An infinite flat honeycomb sheet of GaAs, with a cell of 7.6 bohr and model ions

The sheet has two axes of 7.6 bohr at 120°, and each cell holds Ga at (1/3, 2/3, 0) and As at (2/3, 1/3, 0), given as two fractions of those axes and a height z in bohr. The atoms are clamped model ions, with Z = 3, r_c = 1 for Ga, and Z = 5, r_c = 0.9 for As. They repel as point charges, and attract an electron by −Z[erf(2r/r_c + 2) + erf(2r/r_c − 2)]/2r. Electrons, N = 8 per cell, move in all of three-dimensional space with kinetic energy p²/2 and repulsion 1/r (atomic units). Bound the ground-state energy per cell, e, in the limit of large periodic supercells.

Bounds are rounded outwards (lower ones down, upper ones up). Gaps and percentages come from the printed numbers.

From below. Replace the repulsion by erf(r/s)/r with s = 1.8, which is smaller and has a positive Fourier transform. Its energy then lies above its tangent at any reference charge (Onsager). Neutralize each ion by Gaussian clouds ∝ exp(−r²/w²), with the charges Ga 3 (w = 2.3); As 5 (w = 1.8). The electrons become independent, and a cloud of charge q adds q erf(r/√(w² + s²))/r to its ion's potential, which makes it short-ranged:

r | 0.5 | 1 | 2 | 3 | 5
Ga | 0.68 | −0.38 | −0.50 | −0.15 | −0.0093
As | 1.1 | −1.0 | −0.67 | −0.16 | −0.0055

The constants per cell are −N/(s√π) = −2.508 for the electrons' self-energy, −5.890 for the clouds', and 0.745 from the leftover repulsions Σqq′ erfc(d/√(w² + w′² + s²))/d between sites at distance d. They come from these pairs, at unrounded d:

pair | d | number per cell | energy
Ga–As | 4.388 | 3 | 0.723
Ga–Ga | 7.600 | 3 | 0.014
As–As | 7.600 | 3 | 0.006
Ga–As | 8.776 | 3 | 0.002
others | – | – | 1×10⁻⁵

Neumann walls can only lower the levels, so cut space at a centred slab of thickness 11. Outside it the potential exceeds −0.0064, so nothing there lies below the Fermi level, −0.127. Each screened ion's potential is negative from the walls on, so adding its mirror images lowers the potential inside and makes it periodic. Those bands are certified with 1441 cosine and plane waves, where a Schur complement for the others costs 0.0019, and on 81 k-points, where concavity in k costs 0.015. With both allowances they sum to at least −2.545, and the occupied ones, with all but the farthest waves' part of that complement, are:

band | parity | near k = 0 | sampled range | electrons | energy
1 | even in z | −0.590 | −0.590 to −0.549 | 2 | −1.129
2 | even in z | −0.186 | −0.360 to −0.186 | 2 | −0.646
3 | even in z | −0.186 | −0.268 to −0.186 | 2 | −0.452
4 | odd in z | −0.186 | −0.186 to −0.127 | 1.98 | −0.299
5 | even in z | −0.137 | −0.137 to 0.060 | 0.02 | −0.003
The energies total −2.529. Concavity, the farthest waves and rounding take off another 0.016.

From above. Take Bloch orbitals that vanish on the walls (1332 waves, periodic parts frozen around each of 25 k-points). Confining the electric field to the slab can only raise its energy (Thomson), which bounds the electrostatics by an Ewald sum over mirror images, whose cores only repel. The freezing damps exchange at separation r by no more than a factor 1 − (r/18)², and what lies beyond is negative and dropped.

trial state | kinetic | ions and Hartree ≤ | exchange ≤ | e ≤ | time
unpolarized | 2.974 | −9.083 | −2.033 | −8.14 | 6 s

The lower bound depends on the clouds as follows, each with its own s. The sums list the three constants in the order above, and gaps are relative to the trial state's exchange energy.

clouds | s | constants + bands | e ≥ | gap to −8.14, over 2.033 | time
points (w = 0) | 2.5 | −1.805 − 7.673 + 0.134 − 1.879 | −11.23 | 152% | 3 s
Ga 3 (w = 2.3); As 5 (w = 1.8) | 1.8 | −2.508 − 5.890 + 0.745 − 2.545 | −10.20 | 101% | 2 s
Ga 1.6 (w = 2.1) + 1.4 (w = 2.8); As 5 (w = 1.8) | 1.8 | −2.508 − 5.836 + 0.844 − 2.700 | −10.20 | 101% | 2 s

At fixed clouds, s trades two losses, measured here in the best trial state: the dropped repulsion erfc(r/s)/r, mirror images included, and the energy of the density's fluctuations about its mean.

s | dropped repulsion | fluctuations | constants + bands | e ≥
0.81 | 0.186 | 3.70 | −5.572 − 6.795 + 0.422 − 0.569 | −12.52
1.3 | 0.488 | 1.79 | −3.472 − 6.384 + 0.546 − 1.223 | −10.54
1.8 | 0.938 | 1.02 | −2.508 − 5.890 + 0.745 − 2.545 | −10.20
2.2 | 1.39 | 0.701 | −2.052 − 5.485 + 0.959 − 3.834 | −10.42
2.7 | 2.03 | 0.473 | −1.672 − 5.002 + 1.304 − 5.593 | −10.97

The walls can also be moved in. The spreads are the electrons' uncertified rms z.

slab | potential outside ≥ | e ≥ (Neumann) | spread | e ≤ (Dirichlet) | spread
7 | −0.16 | −10.36 | 1.44 | −7.91 | 1.25
9 | −0.034 | −10.23 | 1.44 | −8.10 | 1.38
11 | −0.0064 | −10.20 | 1.42 | −8.14 | 1.44

So −10.20 ≤ e ≤ −8.14, a gap of 0.258 per electron. Per cell it is 101% of the trial exchange energy and 25% of the upper bound's size. Narrowing the slab to 7 costs 0.16 below and 0.23 above. At s = 1.8 the two losses make up 45.5% and 49.5% of the gap, and the band sum's allowances 0.8%, which leaves 4.2% for the rest.